A four-state model of the dipole moment μ_z of 3,4-dimethylenethiophene, bounded by hand

3,4-Dimethylenethiophene, C₆H₆S, is the planar ring S–CH–C(CH₂)–C(CH₂)–CH, numbered 1 to 5 in that order, with C6 on C3 and C7 on C4. The ring atoms lie on a circle in the yz plane, with z pointing from its centre to S1 and numbers increasing from +z towards +y, and outside bonds are radial (120° angles within substituents). Its bonds, and their symmetric copies, are S1–C2 = 1.67, C2–C3 = 1.45, C3–C4 = 1.51, C3–C6 = 1.36 and C–H = 1.09 Å. Take the Coulomb Hamiltonian Ĥ of 8 π electrons (50 more are frozen) in 7 orbitals: π₁² π₂² π₃² π₄² of Hartree–Fock (RHF) in cc-pVDZ, and the 3 virtual π combinations closest to the STO-3G space. A is the dipole moment μ_z, Σqz over all charges q, about the centre of nuclear charge (in D).

Keep only the RHF determinant Φ and the normalized parts π₄² → π₅² of ĤΦ, π₂ → π₅ of AΦ and π₃ π₄ → π₅ π₆ of ĤΦ. In that order, rounding defines a finite model. With rows separated by semicolons, the energy above Φ's, in 0.01 Eh, is
H = [0, 7, 0, 9; 7, 30, −7, −10; 0, −7, 34, −3; 9, −10, −3, 70],
and A = 0.654 + 0.1B, with
B = [0, 0, 60, 0; 0, −40, 0, 0; 60, 0, −8, 0; 0, 0, 0, −19].
Enclose ⟨B⟩ in the lowest eigenvector ψ of H, whose eigenvalue is E₀. Bounds are rounded outwards.

The bounds on s² and 2sΔ, and the second proof's energy U, are rounded up before they are used. Widths and the percentage come from the printed numbers.

Without its first row and column, H has Gershgorin discs that start at 30 − 7 − 10 = 13, 34 − 7 − 3 = 24 and 70 − 10 − 3 = 57. By interlacing, its second eigenvalue is at least β = 13. The discs of B give −68 ≤ B ≤ 60. A trial vector with mean energy U and variance σ² is within an angle of ψ whose sine s obeys s² ≤ σ²/(σ² + (β − U)²). If B has mean b and variance Δ² in it, splitting ψ along and across it gives b − 2sΔ − s²(b + 68) ≤ ⟨B⟩ ≤ b + 2sΔ + s²(60 − b).

Φ itself has U = b = 0, σ² = 7² + 9² = 130 and Δ² = 60² = 3600. So s² ≤ 130/(130 + 13²) ≈ 0.435, 2sΔ ≤ 79.2, and ⟨B⟩ lies in [−109, 106].

First-order perturbation theory gives (1, −7/30, 0/34, −9/70), and 20 times that rounds to v = (20, −5, 0, −3). Then v·v = 434, Hv = (−62, 20, 44, 20) and Bv = (0, 200, 1200, 57), so U = −1400/434 ≈ −3.22581, σ² = 6580/434 − U² ≈ 4.7555, b = −1171/434 ≈ −2.698 and Δ² = 1483249/434 − b² ≈ 3410. So s² ≤ 4.7555/(4.7555 + 16.226²) ≈ 0.0178, 2sΔ ≤ 15.6, and ⟨B⟩ lies in [−20, 15].

Correcting each entry but the first by its residual over H_ii − U gives (20, −5 − 3.9/33.2, −44/37.2, −3 − 10.3/73.2), and 5 times that rounds to v = (100, −26, −6, −16). Then v·v = 10968, Hv = (−326, 122, 26, 58) and Bv = (−360, 1040, 6048, 304), so U = −36856/10968 ≈ −3.360321, σ² = 125200/10968 − U² ≈ 0.12327, b = −104192/10968 ≈ −9.500 and Δ² = 37881920/10968 − b² ≈ 3364. So s² ≤ 0.12327/(0.12327 + 16.36²) ≈ 0.000461, 2sΔ ≤ 2.50, and ⟨B⟩ lies in [−12.1, −6.9].

A second proof needs no gap. If H + λB − L is positive, its mean in ψ gives λ⟨B⟩ ≥ L − E₀ ≥ L − U, with U = −3.3603 from the last v. Each L is just under the lowest eigenvalue of H + λB, found numerically, at the best of 12 round λ of each sign. For λ = 0.005 and L = −3.4175 that matrix is [3.4175, 7, 0.3, 9; 7, 33.2175, −7, −10; 0.3, −7, 37.3775, −3; 9, −10, −3, 73.3225]. Eliminating from the last row up, exactly but shown rounded, leaves [2.31279, 8.22745, 0.66824; 8.22745, 31.85366, −7.40915; 0.66824, −7.40915, 37.25475], then [2.30081, 8.36035; 8.36035, 30.38014], and finally 2.30081 − 8.36035²/30.38014 ≈ 0.0001. All pivots are positive, so ⟨B⟩ ≥ (−3.4175 + 3.3603)/0.005 = −11.44.

For λ = −0.005 and L = −3.3164 that matrix is [3.3164, 7, −0.3, 9; 7, 33.5164, −7, −10; −0.3, −7, 37.3564, −3; 9, −10, −3, 73.4114]. Eliminating from the last row up, exactly but shown rounded, leaves [2.21303, 8.22597, 0.06779; 8.22597, 32.15421, −7.40866; 0.06779, −7.40866, 37.2338], then [2.21291, 8.23946; 8.23946, 30.68006], and finally 2.21291 − 8.23946²/30.68006 ≈ 0.0001. All pivots are positive, so ⟨B⟩ ≤ (−3.3164 + 3.3603)/(−0.005) = −8.78.

The second proof's interval is 2.0 times narrower than the first proof's best. Together they put ⟨B⟩ in [−11.44, −8.78], and this model's ⟨A⟩ in [−0.49, −0.224] D. Diagonalization (uncertified) gives E₀ = −3.3644, a second eigenvalue of 24.7 against β = 13, and ⟨B⟩ = −10.112, of whose size the width is 26%. With all ¹A₁ states of these orbitals, ⟨A⟩ would be 0.01; the bounds cover neither the truncation nor the rounding.